Density-matrix bounds for HBCH as C–B–H1 bends, (3e, 4o)

The model geometry is linear, with these bond lengths in Å: B–C 1.36; B–H1 1.19; C–H2 1.08. From there the angle C–B–H1 is set to θ = 90°, 105°, 120°, 135°, 150°, 165° and 180°, the two arms turning rigidly. At each point H is the Coulomb Hamiltonian of 3 electrons in the 4 natural orbitals of a ²A″ CASSCF/cc-pVDZ solution, with 5 inner orbitals (5 a′) kept full. This finite model is defined by its integrals in double precision, and its lower bounds say nothing about the continuum.

Orbitals at 165° (Cs labels; main atomic weights):
1 (a′): in-plane π(B–C); C 2p 59%, B 2p 38%
2 (a″): π(B–C); C 2p 68%, B 2p 32%
3 (a′): in-plane π*(B–C); B 2p 55%, C 2p 39%
4 (a″): π*(B–C); B 2p 65%, C 2p 32%

E(θ) is H's lowest doublet eigenvalue, in millihartree (mEh) from −63.595 hartree. The correlation energy will mean its depth below Φ, the high-spin determinant of these orbitals with most weight in that state. How do the lower bounds hold up along this path, and what do they prove about its shape?

Energy bounds are rounded outwards (lower ones down, upper ones up). The gaps and percentages that follow come from the printed numbers, and are rounded up where marked ≤.

⟨H⟩ is linear in the one- and two-electron density matrices (the moments), so its minimum under conditions that every state obeys is a lower bound, here certified in interval arithmetic. The minimizing moments are called the optimum. With annihilators a, occupations n = a†a and their total N, ⟨B†B⟩ ≥ 0 for any linear combination B of monomials aa (D), a†a† (Q) or a†a (G). For aaa (T1) or a†aa (T2), the three-electron terms cancel in ⟨B†B + BB†⟩ ≥ 0. With S_z = S = 1/2, the sum rules are ⟨X(N↑ − 2)⟩ = ⟨X(N↓ − 1)⟩ = ⟨XS₊⟩ = 0 for X = 1 or a†a.

Full CI gives the trial state Ψ (²A″), which is numerically exact, so the gaps below are the lower bounds' own slack.
θ | natural occupations | weight of Φ | correlation energy | E ≤
90° | 1.85 0.99 0.15 0.02 | 0.91 | 53.4 | 37.010
105° | 1.85 0.99 0.15 0.02 | 0.92 | 53.4 | 11.856
120° | 1.87 0.98 0.12 0.02 | 0.93 | 49.6 | −7.854
135° | 1.90 0.98 0.10 0.02 | 0.94 | 44.9 | −22.331
150° | 1.92 0.98 0.08 0.02 | 0.95 | 40.5 | −32.076
165° | 1.93 0.98 0.07 0.02 | 0.96 | 37.2 | −37.389
180° | 1.94 0.98 0.06 0.02 | 0.96 | 35.7 | −38.847

Lower bounds, with each gap as a share of the correlation energy:
θ | DQ | DQG | DQG+T1 | DQG+T1+T2
90° | −19.8 (106%) | 35.548 (2.7%) | 36.770 (0.45%) | 37.009 (≤ 0.0019%)
105° | −43.1 (103%) | 10.376 (2.8%) | 11.704 (0.28%) | 11.855 (≤ 0.0019%)
120° | −61.5 (108%) | −9.241 (2.8%) | −7.963 (0.22%) | −7.855 (≤ 0.0021%)
135° | −73.5 (114%) | −23.556 (2.7%) | −22.412 (0.18%) | −22.332 (≤ 0.0023%)
150° | −80.3 (119%) | −33.130 (2.6%) | −32.162 (0.21%) | −32.077 (≤ 0.0025%)
165° | −83.3 (123%) | −38.321 (2.5%) | −37.611 (0.60%) | −37.390 (≤ 0.0027%)
180° | −84.6 (128%) | −40.338 (4.2%) | −39.528 (1.9%) | −38.848 (≤ 0.0029%)
mean seconds | 0.02 | 0.03 | 0.04 | 0.1

Next is the DQG optimum, uncertified. An eigenvalue is the least value of a condition's mean square over B with coefficients of norm 1 (– if above −10⁻⁵). At 180° another doublet is so close that the optimum may resemble a mixture of states.
θ | DQG gap | largest difference from Ψ's occupations | T1 eigenvalue | T2 eigenvalue | gap closed by T1
90° | 1.462 | 0.028 | −0.0043 | −0.0057 | 84%
105° | 1.480 | 0.012 | −0.0042 | −0.0057 | 90%
120° | 1.387 | 0.0083 | −0.0036 | −0.0048 | 92%
135° | 1.225 | 0.0063 | −0.0029 | −0.0036 | 93%
150° | 1.054 | 0.0051 | −0.0023 | −0.0027 | 92%
165° | 0.932 | 0.0069 | −0.0018 | −0.0021 | 76%
180° | 1.491 | 0.29 | −0.0032 | −0.0047 | 54%

At 90°, Ψ has the leading weights |2100⟩ 0.915, |0120⟩ 0.065, |1011⟩ 0.013 (digits are occupations of that point's natural orbitals, in order). The DQG optimum violates T1, for example on orbitals 1 [in-plane π(B–C)], 2 [π(B–C)], 3 [in-plane π*(B–C)] and 4 [π*(B–C)]. Take B₁ = a₄↑a₃↓a₃↑ and B₂ = a₃↓a₂↑a₁↑ (braces are anticommutators).
rounded mean of | Ψ | DQG
{B₁†, B₁} = n₃↑n₃↓n₄↑ + (1−n₃↑)(1−n₃↓)(1−n₄↑) = 1 − n₃↑ − n₃↓ − n₄↑ + n₃↑n₃↓ + n₃↑n₄↑ + n₃↓n₄↑ | 0.9149 | 0.9137
{B₂†, B₂} = n₁↑n₂↑n₃↓ + (1−n₁↑)(1−n₂↑)(1−n₃↓) | 0.0042 | 0.0033
{B₁†, B₂} = −[n₃↓ + (1−n₃↓)]a†₃↑a†₄↑a₂↑a₁↑ = −a†₃↑a†₄↑a₂↑a₁↑ | 0.0556 | 0.0690
In the last column the cross term's size exceeds the Cauchy–Schwarz limit √(0.9137×0.0033) = 0.0549. For B = B₁ − 10B₂, ⟨B†B + BB†⟩ = 0.9137 + 100×0.0033 − 20×0.0690 = −0.1363, against 0.2229 in Ψ. Alone, this 2×2 block gives E ≥ 35.620, closing 4.9% of the gap.

At 165°, Ψ has the leading weights |2100⟩ 0.958, |0120⟩ 0.024, |1011⟩ 0.016. The DQG optimum violates T1, for example on orbitals 1 [in-plane π(B–C)], 2 [π(B–C)], 3 [in-plane π*(B–C)] and 4 [π*(B–C)]. Take B₁ = a₄↑a₃↓a₃↑ and B₂ = a₃↓a₂↑a₁↑.
rounded mean of | Ψ | DQG
{B₁†, B₁} = n₃↑n₃↓n₄↑ + (1−n₃↑)(1−n₃↓)(1−n₄↑) = 1 − n₃↑ − n₃↓ − n₄↑ + n₃↑n₃↓ + n₃↑n₄↑ + n₃↓n₄↑ | 0.9583 | 0.9562
{B₂†, B₂} = n₁↑n₂↑n₃↓ + (1−n₁↑)(1−n₂↑)(1−n₃↓) | 0.0060 | 0.0061
{B₁†, B₂} = −[n₃↓ + (1−n₃↓)]a†₃↑a†₄↑a₂↑a₁↑ = −a†₃↑a†₄↑a₂↑a₁↑ | 0.0742 | 0.0809
In the last column the cross term's size exceeds the Cauchy–Schwarz limit √(0.9562×0.0061) = 0.0764. For B = B₁ − 10B₂, ⟨B†B + BB†⟩ = 0.9562 + 100×0.0061 − 20×0.0809 = −0.0518, against 0.0743 in Ψ. Alone, this 2×2 block gives E ≥ −38.284, closing 4.0% of the gap.

At 180°, where the DQG gap is largest in mEh, Ψ has the leading weights |2100⟩ 0.960, |0120⟩ 0.022, |1011⟩ 0.017. The DQG optimum violates T1, for example on orbitals 1, 2 [π(B–C)] and 3, 4 [π*(B–C)]. Take B₁ = a₃↓a₃↑a₂↑ and B₂ = a₄↑a₃↓a₁↑.
rounded mean of | Ψ | DQG
{B₁†, B₁} = n₂↑n₃↑n₃↓ + (1−n₂↑)(1−n₃↑)(1−n₃↓) = 1 − n₂↑ − n₃↑ − n₃↓ + n₂↑n₃↑ + n₂↑n₃↓ + n₃↑n₃↓ | 0.0216 | 0.0243
{B₂†, B₂} = n₁↑n₃↓n₄↑ + (1−n₁↑)(1−n₃↓)(1−n₄↑) | 0.0102 | 0.0080
{B₁†, B₂} = −[n₃↓ + (1−n₃↓)]a†₂↑a†₃↑a₄↑a₁↑ = −a†₂↑a†₃↑a₄↑a₁↑ | 0.0147 | 0.0152
In the last column the cross term's size exceeds the Cauchy–Schwarz limit √(0.0243×0.0080) = 0.0139. For B = B₁ − 2B₂, ⟨B†B + BB†⟩ = 0.0243 + 4×0.0080 − 4×0.0152 = −0.0045, against 0.0036 in Ψ. Alone, this 2×2 block gives E ≥ −40.260, closing 5.2% of the gap.

One point's lower bound and another's upper bound enclose E(90°) − E(180°), which the trial energies put at 75.857.
conditions | at least | at most | width over that
DQG | 35.548 − (−38.847) = 74.395 | 37.010 − (−40.338) = 77.348 | 3.9%
DQG+T1 | 36.770 − (−38.847) = 75.617 | 37.010 − (−39.528) = 76.538 | 1.2%
DQG+T1+T2 | 37.009 − (−38.847) = 75.856 | 37.010 − (−38.848) = 75.858 | 0.0026%
DQG proves that 180° is the lowest of these points in this orbital space, whereas DQ cannot rule out 105°, 120°, 135°, 150° or 165°.